Building the Kantorovich potential of three electrons on 6 sites of a triangular lattice

A finite lattice model has three electrons, at most two per site. Along two unit vectors at 60°, the sites are A (1,0), B (2,0), C (0,1), D (1,1), E (2,1), F (0,2):

   A B
  C D E
   F

The gate-screened pair energy 200(1/r − 1/√(r² + 4)) is rounded to w = 111, 40, 29 at squared distances r² = 1, 3, 4. A pair on one site has w = 330. The mean occupations are ρ = A 0.2, B 0.2, C 0.5, D 0.5, E 0.5, F 1.1. A plan is a mixture of configurations (lists of occupied sites) with these means, and V is the least mean repulsion of any plan. No quantum state with these occupations has less.

The pair energies are
    A   B   C   D   E   F
A 330 111 111 111  40  40
B     330  40 111 111  29
C         330 111  29 111
D             330 111 111
E                 330  40
F                     330

Given any potential u on the sites, call a configuration's repulsion minus its sum of u its net energy. If c is the lowest of the 50 net energies, averaging gives V ≥ c + Σ u_i ρ_i. Start from the Hartree potential Σ_j w_ij ρ_j, rounded: u = A 263, B 251, C 387, D 443, E 309, F 508. The lowest is CEF, with c = 180 − 387 − 309 − 508 = −1024, so V ≥ −1024 + 1231.1 = 207.1.

If every lowest configuration has at most k electrons in a set S, but ρ(S) > k, raising u on S by δ gains δ(ρ(S) − k), until a fuller configuration ties. Each step scans many sets for an S with a large gain. It lists the configurations that are lowest, then one that ties with them soonest and its present net energy.
1. S = ABF has ρ = 1.5 but gets 1 from CEF. BCF has 2 there, at 180 − 251 − 387 − 508 = −966, so δ = 58. Now u = (321, 309, 387, 443, 309, 566), c = −1082, V ≥ 236.1.
2. S = DF has ρ = 1.6 but gets 1 from BCF, CEF. ADF has 2 there, at 262 − 321 − 443 − 566 = −1068, so δ = 14. Now u = (321, 309, 387, 457, 309, 580), c = −1096, V ≥ 244.5.
3. S = F has ρ = 1.1 but gets 1 from ADF, BCF, CEF. BFF has 2 there, at 388 − 309 − 580 − 580 = −1081, so δ = 15. Now u = (321, 309, 387, 457, 309, 595), c = −1111, V ≥ 246.
4. S = DEF has ρ = 2.1 but gets at most 2 from ADF, BCF, BFF, CEF. DEF has 3 there, at 262 − 457 − 309 − 595 = −1099, so δ = 12. Now u = (321, 309, 387, 469, 321, 607), c = −1135, V ≥ 247.2.
5. S = CDF has ρ = 2.1 but gets 2 from ADF, BFF, CEF, DEF. DFF has 3 there, at 552 − 469 − 607 − 607 = −1131, so δ = 4. Now u = (321, 309, 391, 473, 321, 611), c = −1143, V ≥ 247.6.
6. S = BCD has ρ = 1.2 but gets 1 from ADF, BFF, CEF, DEF, DFF. BDF has 2 there, at 251 − 309 − 473 − 611 = −1142, so δ = 1. Now u = (321, 310, 392, 474, 321, 611), c = −1144, V ≥ 247.8.

The lowest configurations can now be mixed into ρ, and such a plan attains the bound:
probability | configuration | repulsion | sum of u
0.4 | CEF | 29 + 111 + 40 = 180 | 1324
0.2 | ADF | 111 + 40 + 111 = 262 | 1406
0.1 | BDF | 111 + 29 + 111 = 251 | 1395
0.1 | BFF | 29 + 29 + 330 = 388 | 1532
0.1 | CDF | 111 + 111 + 111 = 333 | 1477
0.1 | DEF | 111 + 111 + 40 = 262 | 1406
Hence V = 0.4·180 + 0.2·262 + 0.1·251 + 0.1·388 + 0.1·333 + 0.1·262 = 247.8, which is 367.67 below the mean field, ½Σ_ij w_ij ρ_i ρ_j = 615.47. Relative to that 367.67, the gap was 11% initially, 3.2% after step 1, 0.49% after step 3 and 0.054% after step 5.